A hexagon in the magnetic field B = 0.6

The vertices are (8, 0), (9, 3), (7, 5), (3, 8), (1, 5) and (0, 2). Bound the lowest eigenvalue λ₁ of the continuum (−i∇ − A)², with curl A = B and hard walls.

Bounds, including that on |A|, are rounded outwards (lower ones down, upper ones up). Percentages come from the printed bounds.

The flux is 0.6×41/2π = 3.92 quanta. Take A = B(−0.1x − 0.6y + 2.8, 0.4x + 0.1y − 1.9).

corner | A/B | squared
(8, 0) | (2, 1.3) | 5.69
(9, 3) | (0.1, 2) | 4.01
(7, 5) | (−0.9, 1.4) | 2.77
(3, 8) | (−2.3, 0.1) | 5.3
(1, 5) | (−0.3, −1) | 1.09
(0, 2) | (1.6, −1.7) | 5.45

So |A| ≤ 2.39B, and by the triangle inequality no √λₙ moves faster than 2.39 per unit of B. If the bound so carried for level n exceeds Ritz value n − 1, Lehmann–Goerisch restores tight lower bounds below n. Each step thus spends at least one level. At B = 0, where Lehmann–Goerisch starts the chain from Liu's bound on a higher level, 0.52459 ≤ λ₁ ≤ 0.52461. Each row carries one bound to the next field, checks it against the Ritz value below it, and encloses λ₁ there.

at the old B | new B | carried bound | Ritz | λ₁
λ₃₃ ≥ 12.09 | 0.005 | (√12.09 − 0.01195)² ≥ 12.00 | λ₃₂ ≤ 11.62 | 0.5246 to 0.5247
λ₂₉ ≥ 10.85 | 0.015 | (√10.85 − 0.0239)² ≥ 10.69 | λ₂₈ ≤ 10.28 | 0.5247 to 0.5248
λ₂₈ ≥ 10.19 | 0.02 | (√10.19 − 0.01195)² ≥ 10.11 | λ₂₇ ≤ 9.982 | 0.5248 to 0.5249
λ₂₃ ≥ 9.059 | 0.075 | (√9.059 − 0.13145)² ≥ 8.284 | λ₂₂ ≤ 8.026 | 0.5279 to 0.5280
λ₂₀ ≥ 7.670 | 0.09 | (√7.670 − 0.03585)² ≥ 7.472 | λ₁₉ ≤ 7.394 | 0.5294 to 0.5295
λ₁₉ ≥ 7.342 | 0.095 | (√7.342 − 0.01195)² ≥ 7.277 | λ₁₈ ≤ 7.108 | 0.5300 to 0.5301
λ₁₈ ≥ 7.034 | 0.125 | (√7.034 − 0.0717)² ≥ 6.658 | λ₁₇ ≤ 6.573 | 0.5339 to 0.5340
λ₁₇ ≥ 6.530 | 0.14 | (√6.530 − 0.03585)² ≥ 6.348 | λ₁₆ ≤ 6.280 | 0.5363 to 0.5364
λ₁₆ ≥ 6.251 | 0.155 | (√6.251 − 0.03585)² ≥ 6.073 | λ₁₅ ≤ 5.991 | 0.5389 to 0.5390
λ₁₅ ≥ 5.950 | 0.195 | (√5.950 − 0.0956)² ≥ 5.492 | λ₁₄ ≤ 5.436 | 0.5473 to 0.5474
λ₁₄ ≥ 5.404 | 0.215 | (√5.404 − 0.0478)² ≥ 5.184 | λ₁₃ ≤ 5.132 | 0.5521 to 0.5522
λ₁₃ ≥ 5.111 | 0.23 | (√5.111 − 0.03585)² ≥ 4.950 | λ₁₂ ≤ 4.926 | 0.5561 to 0.5562
λ₁₂ ≥ 4.902 | 0.255 | (√4.902 − 0.05975)² ≥ 4.640 | λ₁₁ ≤ 4.586 | 0.5632 to 0.5633
λ₁₁ ≥ 4.572 | 0.305 | (√4.572 − 0.1195)² ≥ 4.075 | λ₁₀ ≤ 4.028 | 0.5796 to 0.5797
λ₁₀ ≥ 4.018 | 0.33 | (√4.018 − 0.05975)² ≥ 3.782 | λ₉ ≤ 3.763 | 0.5888 to 0.5889
λ₉ ≥ 3.746 | 0.36 | (√3.746 − 0.0717)² ≥ 3.473 | λ₈ ≤ 3.438 | 0.6007 to 0.6008
λ₈ ≥ 3.432 | 0.41 | (√3.432 − 0.1195)² ≥ 3.003 | λ₇ ≤ 2.982 | 0.6227 to 0.6228
λ₇ ≥ 2.975 | 0.44 | (√2.975 − 0.0717)² ≥ 2.732 | λ₆ ≤ 2.688 | 0.6371 to 0.6372
λ₆ ≥ 2.686 | 0.5 | (√2.686 − 0.1434)² ≥ 2.236 | λ₅ ≤ 2.205 | 0.6685 to 0.6686
λ₅ ≥ 2.203 | 0.535 | (√2.203 − 0.08365)² ≥ 1.961 | λ₄ ≤ 1.950 | 0.6884 to 0.6885
λ₄ ≥ 1.946 | 0.6 | (√1.946 − 0.15535)² ≥ 1.536 | λ₃ ≤ 1.392 | 0.728149 to 0.728155

After 21 steps with 586 quintic functions (5.1 s), 0.728149 ≤ λ₁ ≤ 0.728155, a width of 0.0029% of the magnetic shift, which is about 0.728155 − 0.52459 = 0.203565. Also 0.9921 ≤ λ₂ ≤ 0.9922 and 1.390 ≤ λ₃ ≤ 1.392. The Landau bound λ₁ ≥ B reaches 82% of λ₁, and the diamagnetic bound, which is the field-free 0.52459, reaches 72%. Uncertified, the field-free state has the position covariance C ≈ [1.72, −0.38; −0.38, 1.12], so its shift B² det C/tr C ≈ 0.226 in the best linear gauge is 1.11 times the true one.